Can H₆⁵⁺ as a piece of the face-centred cubic lattice hold together at any size?

Nuclei 1–6, each of charge 1, are fixed at (0,0,0), (0,1,1), (1,0,1), (1,1,2), (1,2,1) and (2,1,1), in units of a/√2. An electron in ℝ³, at distances r₁, …, r₆ from them, has H = −½Δ − 1/r₁ − … − 1/r₆ in atomic units. Does its ground energy E(a), plus the nuclear repulsion, ever fall below hydrogen's −0.5? If the charges are multiplied by t, below which t* does some size fall under the scaled atom's −0.5t²?

Bounds are rounded outwards (lower ones down, upper ones up), with coefficients of −1/a² rounded up and sizes after "up to" rounded down. The gap comes from the printed bounds.

The point group Cs makes the sites within {2,3} and {5,6} equivalent. The repulsion is u/a with u = 10/1 + 2/1.41 + 3/1.73, which with exact distances is between 13.1 and 13.2. So H₆⁵⁺ can be bound only where B = a(−0.5 − E) exceeds u.

Large a. For any vector field F, ‖∇ψ + Fψ‖² ≥ 0 shows that E is above the least value of W = potential + ½div F − ½F². Take F radial, of size Z(1 − r²/(0.5a)²), within 0.5a of each nucleus Z, and zero elsewhere. There the other charges Z′, at distances xa, attract by at most Φ/a + Gr/a², with Φ = Σ Z′/x and G = Σ Z′/(x(x − 0.5)). So W ≥ −Z²/2 − Φ/a − Gr/a² + (Z²r²/2 − 2Zr)/(0.5a)². Minimizing over r leaves −Z²/2 − Φ/a − (2 + 0.25G/Z)²/(0.5a²). Outside, W is harmonic, and it jumps up on leaving a sphere, so it is no lower. With exact distances and Φ and G rounded up, E is above the least of these:
site 1: Φ = 2/1 + 3/1.73 ≈ 3.74 and G = 2/(1×0.5) + 3/(1.73×1.23) ≈ 5.41, giving −0.5 − 3.74/a − 22.5/a²;
site 2: Φ = 4/1 + 1/1.41 ≈ 4.71 and G = 4/(1×0.5) + 1/(1.41×0.914) ≈ 8.78, giving −0.5 − 4.71/a − 35.2/a²;
site 4: Φ = 4/1 + 1/1.73 ≈ 4.58 and G = 4/(1×0.5) + 1/(1.73×1.23) ≈ 8.47, giving −0.5 − 4.58/a − 34/a²;
site 5: Φ = 3/1 + 1/1.41 + 1/1.73 ≈ 4.29 and G = 3/(1×0.5) + 1/(1.41×0.914) + 1/(1.73×1.23) ≈ 7.25, giving −0.5 − 4.29/a − 29.1/a².

Small a. E rises with a (Lieb–Simon) from the united atom's −18, so B ≤ u up to a = 13.1/17.5 ≥ 0.74. Birman–Schwinger floors carry that on. They keep 2 shells of Sturmians a site, and overstate the attraction by giving all later shells the next one's strength, 1/3:
E(0.74) ≥ −6.76 covers a ≤ 13.1/6.26, so up to 2.
E(2) ≥ −3.83 covers a ≤ 13.1/3.33, so up to 3.9.
E(3.9) ≥ −3.56 covers a ≤ 13.1/3.06, so up to 4.2.
From 4.2 on, the large-a formula gives B ≤ 13.091 ≤ 13.1. So no size of this H₆⁵⁺ is bound. With 1 shell the steps only get to 2.3. It takes 3 steps with 2 shells (50 ms) and 2 steps with 3 shells (40 ms).

Charges times t, at size a/t, have t² times the energy and t³ times the repulsion, so t* = sup B/u. (Below it the cluster beats one atom and bare nuclei, though it may still break up in other ways.) The floors below use 9 shells, or where starred Neumann bracketing with a sphere around each nucleus. Between rows E rises, and a²E lies above its chord, being a minimum of functions linear in a. That gives a ceiling on B throughout the stretch from the row before. The last column, from Gaussians, is uncertified.
a | E ≥ | B ≤ | B ≤, throughout | B ≈
0.5 | −8.455 | 3.98 | 4.23 | 3.98
1 | −5.413 | 4.92 | 4.92 | 4.91
1.5 | −4.018 | 5.28 | 5.28 | 5.27
2 | −3.212 | 5.43 | 5.43 | 5.42
2.5 | −2.686 | 5.47 | 5.47 | 5.45
3 | −2.316 | 5.45 | 5.47 | 5.43
4 | −1.834 | 5.34 | 5.45 | 5.29
5 | −1.544 | 5.22 | 5.34 | 5.11
6 | −1.365 | 5.19 | 5.23 | 4.95
8 | −1.199 | 5.60 | 5.60 | 4.77
10 | −1.143 | 6.43 | 6.43 | 4.73
12 | −1.108* | 7.30 | 7.30 | 4.72
15 | −0.9518* | 6.78 | 7.30 | 4.71
Beyond 15, the large-a formula gives B ≤ 7.06. At a = 2.5 a Sturmian trial function has E ≤ −2.673, so B reaches 5.43. The ceiling 7.3 comes from 12 ≤ a ≤ 15, where B is really about 4.71, so most of the slack there is in the floors. So 5.43/13.2 ≤ t* ≤ 7.3/13.1, or t* is in [0.411, 0.558], a gap of 36% of the lower end.